The vorticity at which a superconducting disc nucleates in a non-uniform field

The linearized Ginzburg–Landau operator H = (−i∇ − A)² − 16r² acts on the continuum disc r < 1, with ∂ψ/∂r = 0 at r = 1. The field is B = 6 − 4r², so A_φ = 3r − r³. Which angular factor e^(imφ) has the lowest level E, and what is E?

Bounds are rounded outwards (lower ones down, upper ones up). Gaps come from the printed numbers.

The enclosed flux is Φ = 3r² − r⁴ quanta, and sector m has the potential (m − Φ)²/r² − 16r². Since 0 ≤ Φ ≤ 2, any m < 0 or m > 2 has a higher potential everywhere than the nearer of those two, and can't be lowest. Put x = r² and write the radial function as r^|m| f(x). For f > 0 obeying the boundary conditions, a sector's lowest level lies within the range of Hf/f (Barta). When its numerator and denominator are expanded in x^j(1 − x)^(n − j), with n the larger degree, Hf/f is a weighted mean of the ratios of their coefficients. Numerical solutions suggest separating the sectors at −7.7.

m = 1: Hf = −4x f″ − 8f′ − (6 + 5x + 6x² − x³)f, with f′(1) = −½f(1).
  f = 2 + x − x², f′ = 1 − 2x,
  Hf/f = (−20 + 8x − 11x² + x³ + 7x⁴ − x⁵)/(2 + x − x²).
The ratios are −20/2 ≈ −10.00, −92/11 ≈ −8.36, −179/23 ≈ −7.78, −184/23 ≈ −8.00, −92/11 ≈ −8.36, −16/2 ≈ −8.00, all below −7.7.

m = 0: Hf = −4x f″ − 4f′ − (7x + 6x² − x³)f, with f′(1) = 0.
  f = 1 + x + x² − x³, f′ = 1 + 2x − 3x²,
  Hf/f = (−4 − 23x + 23x² − 12x³ + 2x⁴ + 7x⁵ − x⁶)/(1 + x + x² − x³).
The ratios are −4/1 ≈ −4.00, −47/7 ≈ −6.71, −152/21 ≈ −7.24, −230/33 ≈ −6.97, −186/28 ≈ −6.64, −72/12 ≈ −6.00, −8/2 ≈ −4.00, all above −7.7.

m = 2: Hf = −4x f″ − 12f′ − (12 + 3x + 6x² − x³)f, with f′(1) = −f(1).
  f = 24 − 9x − x² − 2x³ + x⁴, f′ = −9 − 2x − 6x² + 4x³,
  Hf/f = (−180 + 68x + 15x² + 9x³ − 9x⁴ + 8x⁵ − 8x⁶ + x⁷)/(24 − 9x − x² − 2x³ + x⁴).
The ratios are −180/24 ≈ −7.50, −1192/159 ≈ −7.50, −3357/449 ≈ −7.48, −5196/698 ≈ −7.44, −4763/643 ≈ −7.41, −2575/350 ≈ −7.36, −760/104 ≈ −7.31, −96/13 ≈ −7.38, all above −7.7.

So the ground state has m = 1. Polynomials fitted to flatten Hf/f about the numerical energies, checked exactly, for it and for m = 2, which lies about 0.790 higher:
degree | E ≥ | E ≤ | m = 2 level ≥ | ≤ | E's gap/splitting | seconds
3 | −8.33 | −7.97 | −7.54 | −7.22 | 0.46 | 0.01
4 | −8.200 | −8.158 | −7.3939 | −7.3838 | 0.053 | 0.02
6 | −8.17931 | −8.17874 | −7.38882 | −7.38861 | 7.2e-4 | 0.02
8 | −8.1790165 | −8.1790128 | −7.38871432 | −7.38871353 | 4.7e-6 | 0.03

The candidate sectors' lowest levels are about −5.911 (m = 0), −8.179 (m = 1) and −7.389 (m = 2).

The lowest sector as B is scaled:
factor | m | lower | upper
0.3 | 0 | −8.8320 | −8.8319
0.55 | 1 | −8.4379 | −8.4378
0.85 | 1 | −8.4138 | −8.4137
1 | 1 | −8.1791 | −8.1790
1.1 | 1 | −7.9414 | −7.9413